Three-index conditions on a few orbitals: quartet VNH, (9e, 9o)

The model geometry, chosen for the quartet, is linear, with these bond lengths in Å: V–N 1.64; N–H 1.03. H is the Coulomb Hamiltonian of 9 electrons in the 9 natural orbitals of a ⁴A₂ CASSCF/def2-SVP solution, with 11 inner orbitals (7 a₁, 2 b₁, 2 b₂) kept full. This finite model is defined by its integrals in double precision, and its lower bounds say nothing about the continuum.

Orbitals (C2v labels; main atomic weights):
1 (a₁): σ(V–N); N 2p 46%, N 2s 29%
2 (b₁), 3 (b₂): π(V–N); N 2p 71%, V 3d 27%
4 (a₁): V 4sσ
5 (a₁), 6 (a₂): V 3dδ
7 (b₁), 8 (b₂): π*(V–N); V 3d 67%, N 2p 28%
9 (a₁): σ*(V–N); V 3d 57%, N 2s 10%, non-valence 16%

The determinant Φ with occupations |222111000⟩ and unpaired spins up lies at −997.6283 hartree. E is H's lowest quartet eigenvalue, in millihartree (mEh) from there, and −E will be called the correlation energy. On which orbitals must T1 and T2′ be imposed to mend the DQG lower bound?

Energy bounds are rounded outwards (lower ones down, upper ones up). The gaps and percentages that follow come from the printed numbers.

⟨H⟩ is linear in the one- and two-electron density matrices (the moments), so its minimum under conditions that every state obeys is a lower bound, here certified in interval arithmetic. The minimizing moments are called the optimum. With annihilators a, occupations n = a†a and their total N, ⟨B†B⟩ ≥ 0 for any linear combination B of monomials aa (D), a†a† (Q) or a†a (G). For aaa (T1) or a†aa (T2), the three-electron terms cancel in ⟨B†B + BB†⟩ ≥ 0. T2′ is ⟨B†B + CC†⟩ ≥ 0, where C is of type a†aa and B adds single annihilators to it. With S_z = S = 3/2, the sum rules are ⟨X(N↑ − 6)⟩ = ⟨X(N↓ − 3)⟩ = ⟨XS₊⟩ = 0 for X = 1 or a†a.

Full CI (1,472 ⁴A₂ functions) gives a state Ψ with the leading weights |222111000⟩ 0.878, |211111110⟩ 0.026, |202111200⟩ 0.017, |220111020⟩ 0.017, |212111100⟩ 0.013, |221111010⟩ 0.013 and occupations 1.965, 1.906, 1.906, 0.998, 0.998, 0.998, 0.095, 0.095, 0.037. Ψ proves E ≤ −148.091 and is numerically exact, so a lower bound's gap to that is its own slack. DQG gives E ≥ −156.97 in 1.5 s, a gap of 8.879 mEh, or 6.0% of the correlation energy.

Restricted to k orbitals, T1 and T2′ are matrices with one row for each operator, or C(2k,3) + 2k C(2k,2) + 2k rows. The DQG optimum, with (uncertified) occupations 1.962, 1.891, 1.891, 0.999, 0.995, 0.995, 0.113, 0.113, 0.042, violates them by over 10⁻⁵ on 14 of the 36 pairs, 69 of the 84 triples and 126 of the 126 quadruples of orbitals. An eigenvalue is the least value of a condition's mean square over B with coefficients of norm 1. Each line below adds the conditions on one of the most violated sets to DQG, or on all sets of a size at once, as separate matrices.
orbitals | rows | lowest eigenvalue | E ≥ | DQG gap closed
{5,7} | 32 | −0.00084 | −156.96 | 0.1%
{6,7} | 32 | −0.00084 | −156.96 | 0.1%
{2,7,8} | 116 | −0.0035 | −156.92 | 0.6%
{3,7,8} | 116 | −0.0035 | −156.92 | 0.6%
{2,3,7} | 116 | −0.0018 | −156.95 | 0.2%
{2,3,7,8} | 288 | −0.0050 | −156.68 | 3.3%
{2,5,7,8} | 288 | −0.0036 | −156.91 | 0.7%
{2,6,7,8} | 288 | −0.0036 | −156.90 | 0.8%
{3,5,7,8} | 288 | −0.0036 | −156.91 | 0.7%
all pairs | 1152 | – | −156.94 | 0.3%

Now grow the best of those quadruples, 2, 3 [π(V–N)] and 7, 8 [π*(V–N)], by adding each time the orbital that exposes the lowest eigenvalue. The DQG optimum violates T1 on the set. Take B₁ = a₃↓a₃↑a₂↓, B₂ = a₈↓a₃↑a₂↓ and B₃ = a₈↑a₃↓a₂↓ (braces are anticommutators).
rounded mean of | Ψ | DQG
{B₁†, B₁} = n₂↓n₃↑n₃↓ + (1−n₂↓)(1−n₃↑)(1−n₃↓) = 1 − n₂↓ − n₃↑ − n₃↓ + n₂↓n₃↑ + n₂↓n₃↓ + n₃↑n₃↓ | 0.8987 | 0.8810
{B₂†, B₂} = n₂↓n₃↑n₈↓ + (1−n₂↓)(1−n₃↑)(1−n₈↓) | 0.0245 | 0.0274
{B₃†, B₃} = n₂↓n₃↓n₈↑ + (1−n₂↓)(1−n₃↓)(1−n₈↑) | 0.0225 | 0.0165
{B₁†, B₂} = [n₂↓n₃↑ − (1−n₂↓)(1−n₃↑)]a†₃↓a₈↓ = −(1 − n₂↓ − n₃↑)a†₃↓a₈↓ | 0.0465 | 0.0490
{B₁†, B₃} = −[n₂↓n₃↓ − (1−n₂↓)(1−n₃↓)]a†₃↑a₈↑ = (1 − n₂↓ − n₃↓)a†₃↑a₈↑ | 0.0661 | 0.0722
{B₂†, B₃} = [n₂↓ + (1−n₂↓)]a†₃↑a†₈↓a₈↑a₃↓ = a†₃↑a†₈↓a₈↑a₃↓ | −0.0140 | −0.0137
For B = B₁ − 5B₂ − 7B₃, the last column gives ⟨B†B + BB†⟩ = 0.8810 + 25×0.0274 + 49×0.0165 − 10×0.0490 − 14×0.0722 − 70×0.0137 = −0.0853, against 0.2433 in Ψ.
The DQG optimum violates T2′ on the set. Take B₁ = a†₇↑a₃↓a₃↑, B₂ = a†₂↑a₃↓a₃↑ and B₃ = a†₇↑a₈↓a₃↑.
rounded mean of | Ψ | DQG
{B₁†, B₁} = n₃↑n₃↓(1−n₇↑) + (1−n₃↑)(1−n₃↓)n₇↑ = n₇↑ + n₃↑n₃↓ − n₃↑n₇↑ − n₃↓n₇↑ | 0.8928 | 0.8794
{B₂†, B₂} = (1−n₂↑)n₃↑n₃↓ + n₂↑(1−n₃↑)(1−n₃↓) | 0.0478 | 0.0590
{B₃†, B₃} = n₃↑(1−n₇↑)n₈↓ + (1−n₃↑)n₇↑(1−n₈↓) | 0.0163 | 0.0090
{B₁†, B₂} = −[n₃↑n₃↓ − (1−n₃↑)(1−n₃↓)]a†₂↑a₇↑ = (1 − n₃↑ − n₃↓)a†₂↑a₇↑ | −0.0764 | −0.0837
{B₁†, B₃} = [n₃↑(1−n₇↑) − (1−n₃↑)n₇↑]a†₃↓a₈↓ = (n₃↑ − n₇↑)a†₃↓a₈↓ | 0.0389 | 0.0420
{B₂†, B₃} = [n₃↑ + (1−n₃↑)]a†₃↓a†₇↑a₈↓a₂↑ = a†₃↓a†₇↑a₈↓a₂↑ | 0.0186 | 0.0193
For B = B₁ + 4B₂ − 9B₃, the last column gives ⟨B†B + BB†⟩ = 0.8794 + 16×0.0590 + 81×0.0090 − 8×0.0837 − 18×0.0420 − 72×0.0193 = −0.2628, against 0.3273 in Ψ. With 288 rows on {2,3,7,8} (2.1 s), E ≥ −156.68: 3.3% of the DQG gap is closed.

Adding orbital 1, 4, 5, 6 or 9 would expose an eigenvalue of −0.00035, −0.00094, −0.00077, −0.00077 or −0.00031, so 4 [V 4sσ] is next. The previous optimum violates T1 on the enlarged set. Take B₁ = a₈↑a₇↑a₄↓, B₂ = a₈↓a₄↑a₂↑ and B₃ = a₄↓a₃↑a₂↑, with {B₁†, B₂} = 0.
rounded mean of | Ψ | optimum
{B₁†, B₁} = n₄↓n₇↑n₈↑ + (1−n₄↓)(1−n₇↑)(1−n₈↑) = 1 − n₄↓ − n₇↑ − n₈↑ + n₄↓n₇↑ + n₄↓n₈↑ + n₇↑n₈↑ | 0.8998 | 0.8840
{B₂†, B₂} = n₂↑n₄↑n₈↓ + (1−n₂↑)(1−n₄↑)(1−n₈↓) | 0.0288 | 0.0335
{B₃†, B₃} = n₂↑n₃↑n₄↓ + (1−n₂↑)(1−n₃↑)(1−n₄↓) | 0.0091 | 0.0073
{B₁†, B₃} = [n₄↓ + (1−n₄↓)]a†₇↑a†₈↑a₃↑a₂↑ = a†₇↑a†₈↑a₃↑a₂↑ | 0.0757 | 0.0800
{B₂†, B₃} = [n₂↑ + (1−n₂↑)]a†₄↑a†₈↓a₄↓a₃↑ = a†₄↑a†₈↓a₄↓a₃↑ | 0.0035 | 0.0042
For B = B₁ + B₂ − 10B₃, the last column gives ⟨B†B + BB†⟩ = 0.8840 + 0.0335 + 100×0.0073 − 20×0.0800 − 20×0.0042 = −0.0365, against 0.2546 in Ψ.
The previous optimum violates T2′ on the enlarged set. For B = a†₇↓a₄↓a₄↑, {B†, B} = n₄↑n₄↓(1−n₇↓) + (1−n₄↑)(1−n₄↓)n₇↓ = n₇↓ + n₄↑n₄↓ − n₄↑n₇↓ − n₄↓n₇↓ has the mean 0.00055 in Ψ, but −0.00006 in that optimum. With 580 rows on {2,3,4,7,8} (2.2 s), E ≥ −156.65: 3.6% of the DQG gap is closed.

Adding orbital 1, 5, 6 or 9 would expose an eigenvalue of −0.00052, −0.00097, −0.00097 or −0.00077, so 5 [V 3dδ] is next. The previous optimum violates T1 on the enlarged set. For B = a₇↑a₅↓a₅↑, {B†, B} = n₅↑n₅↓n₇↑ + (1−n₅↑)(1−n₅↓)(1−n₇↑) = 1 − n₅↑ − n₅↓ − n₇↑ + n₅↑n₅↓ + n₅↑n₇↑ + n₅↓n₇↑ has the mean 0.0004 in Ψ, but −0.0003 in that optimum.
The previous optimum violates T2′ on the enlarged set. Take B₁ = a†₅↑a₈↓a₇↓, B₂ = a†₅↑a₈↓a₂↓ and B₃ = a†₅↑a₃↓a₂↓.
rounded mean of | Ψ | optimum
{B₁†, B₁} = (1−n₅↑)n₇↓n₈↓ + n₅↑(1−n₇↓)(1−n₈↓) = n₅↑ − n₅↑n₇↓ − n₅↑n₈↓ + n₇↓n₈↓ | 0.91831 | 0.90636
{B₂†, B₂} = n₂↓(1−n₅↑)n₈↓ + (1−n₂↓)n₅↑(1−n₈↓) | 0.03647 | 0.04275
{B₃†, B₃} = n₂↓n₃↓(1−n₅↑) + (1−n₂↓)(1−n₃↓)n₅↑ | 0.00811 | 0.00443
{B₁†, B₂} = [(1−n₅↑)n₈↓ − n₅↑(1−n₈↓)]a†₇↓a₂↓ = −(n₅↑ − n₈↓)a†₇↓a₂↓ | 0.06235 | 0.06523
{B₁†, B₃} = [(1−n₅↑) + n₅↑]a†₇↓a†₈↓a₃↓a₂↓ = a†₇↓a†₈↓a₃↓a₂↓ | 0.04633 | 0.04467
{B₂†, B₃} = [n₂↓(1−n₅↑) − (1−n₂↓)n₅↑]a†₈↓a₃↓ = (n₂↓ − n₅↑)a†₈↓a₃↓ | −0.00580 | −0.00621
For B = B₁ − 4B₂ − 15B₃, the last column gives ⟨B†B + BB†⟩ = 0.90636 + 16×0.04275 + 225×0.00443 − 8×0.06523 − 30×0.04467 − 120×0.00621 = −0.02003, against 0.74188 in Ψ. With 1,024 rows on {2,3,4,5,7,8} (3.0 s), E ≥ −156.61: 4.1% of the DQG gap is closed.

Adding orbital 1, 6 or 9 would expose an eigenvalue of −0.00093, −0.0048 or −0.0016, so 6 [V 3dδ] is next. With 1,652 rows on {2,3,4,5,6,7,8} (5.0 s), E ≥ −156.06: 10% of the DQG gap is closed.

Adding orbital 1 or 9 would expose an eigenvalue of −0.0026 or −0.0034, so 9 [σ*(V–N)] is next. With 2,496 rows on {2,3,4,5,6,7,8,9} (10 s), E ≥ −155.44: 17% of the DQG gap is closed.

Orbital 1 [σ(V–N)] comes last. With 3,588 rows on {1,2,3,4,5,6,7,8,9} (23 s), E ≥ −149.340: 86% of the DQG gap is closed, and 1.249 mEh (0.84% of the correlation energy) is left.